Effective mass along ∇x from the ground state's density, in an oblique lattice with plane group p2

In the infinite continuum, H = −∇² + (∇²√ρ)/√ρ has ground state √ρ, where

ρ = 1 − 0.15 C₁ − 0.3 C₂ + 0.3 C₃
C₁ = cos x
C₂ = cos(x − y)
C₃ = cos(x + y)

The coordinates are the phases of the reciprocal basis vectors, in which ∇² = ∂x² + 0.5∂x∂y + 2∂y². For small k along ∇x the lowest band is φ|k|². Bound φ = m/m*, which is also a mean-field condensate's superfluid fraction at this density.

Bounds are rounded outwards (lower ones down, upper ones up). Percentages come from the printed numbers.

For periodic u, the state √ρ exp(iκ(x + u)) has energy κ²J, where J = ⟨ρ|∇(x + u)|²⟩ is a mean over the cell. The best u is exact to order κ², so φ = min J. Subdividing the cell proves 0.38 ≤ ρ ≤ 1.62, so φ ≥ 0.38. By Cauchy–Schwarz, any conserved current also gives a lower bound. A uniform one gives φ ≥ 1/⟨1/ρ⟩ ≥ 0.88. At fixed x, ρ averages to 1 − 0.15 cos x, so the best u(x) gives the harmonic mean of that, φ ≤ 0.989.

Any u has a residual r = ∇·ρ∇(x + u), and correcting it would lower J by exactly ⟨r (−∇·ρ∇)⁻¹ r⟩. Replacing ρ there by its extremes puts the minimum between J − R/0.38 and J − R/1.62, where R = ⟨r (−∇²)⁻¹ r⟩. These ten waves are needed, with −∇²f = tf:

wave | t | mean square
f₁ = sin x | 1 | 1/2
f₂ = sin(x − y) | 2.5 | 1/2
f₃ = sin(x + y) | 3.5 | 1/2
f₄ = sin y | 2 | 1/2
f₅ = sin 2x | 4 | 1/2
f₆ = sin(2x − y) | 5 | 1/2
f₇ = sin(2x + y) | 7 | 1/2
f₈ = sin 2y | 8 | 1/2
f₉ = sin(2x − 2y) | 10 | 1/2
f₁₀ = sin(2x + 2y) | 14 | 1/2

∇x·∇C₁ = −f₁, ∇x·∇C₂ = −0.75 f₂ and ∇x·∇C₃ = −1.25 f₃. So u = 0 has r = 0.15 f₁ + 0.225 f₂ − 0.375 f₃ and R = 0.15²×(1/2)/1 + 0.225²×(1/2)/2.5 + 0.375²×(1/2)/3.5 ≈ 0.04146, giving 0.890 ≤ φ ≤ 0.975. Next vary u in f₁, f₂ and f₃.

−∇·(C₁∇f₁) = f₅
−∇·(C₂∇f₁) = (1/8) f₄ + (7/8) f₆
−∇·(C₃∇f₁) = (1/8) f₄ + (9/8) f₇
−∇·(C₁∇f₂) = −(7/8) f₄ + (13/8) f₆
−∇·(C₂∇f₂) = (5/2) f₉
−∇·(C₃∇f₂) = (3/4) f₅ − (7/4) f₈
−∇·(C₁∇f₃) = (9/8) f₄ + (19/8) f₇
−∇·(C₂∇f₃) = (5/4) f₅ + (9/4) f₈
−∇·(C₃∇f₃) = (7/2) f₁₀

With coefficients c₁, c₂ and c₃, J = 1 − 0.15 c₁ − 0.225 c₂ + 0.375 c₃ + 0.5 c₁² + 1.25 c₂² + 1.75 c₃². Near its minimum, u = 0.15 f₁ + 0.09 f₂ − 0.11 f₃ has J ≈ 0.95855 and
r = 0.01 f₃ − 0.030375 f₄ − 0.039 f₅ + 0.0613125 f₆ − 0.0898125 f₇ − 0.027 f₈ + 0.0675 f₉ + 0.1155 f₁₀.
Then R ≈ 0.00214 (its largest parts being 27% from f₇, 22% from f₁₀ and 18% from f₆), so 0.9529 ≤ φ ≤ 0.9573. The best u has the symmetry of ∇x·∇ρ, and all such waves up to a cutoff give:

symmetrized waves in u | J ≤ | φ ≥ | φ ≤ | width/(1 − φ) | time
4 with t ≤ 3.5 | 0.9584 | 0.9533 | 0.9572 | 8.9% | 1 ms
9 with t ≤ 8 | 0.9572 | 0.9550 | 0.9567 | 3.9% | 0.6 ms
20 with t ≤ 18 | 0.95628 | 0.95609 | 0.95624 | 0.34% | 2 ms
44 with t ≤ 38 | 0.9561959 | 0.9561858 | 0.9561935 | 0.018% | 0.8 ms
97 with t ≤ 85.5 | 0.95619121 | 0.95619116 | 0.95619120 | 9.1×10⁻⁵% | 1 ms

So 1.04581594 ≤ m*/m ≤ 1.04581599. Second order in ρ − 1 gives 1 − 0.04146, which is provably too high, by about 5.4% of 1 − φ. Along ∇y, φ lies in [0.9354, 0.9355], so that direction is heavier.

Changing the modulation gives:

ρ | second order | certified φ
1 − 0.075 C₁ − 0.15 C₂ + 0.15 C₃ | 0.9896 | [0.9895, 0.9896]
1 − 0.3 C₂ + 0.3 C₃ | 0.9698 | [0.9684, 0.9685]
1 − 0.15 C₁ + 0.3 C₃ | 0.9687 | [0.9673, 0.9674]
1 − 0.15 C₁ − 0.3 C₂ | 0.9786 | [0.9778, 0.9779]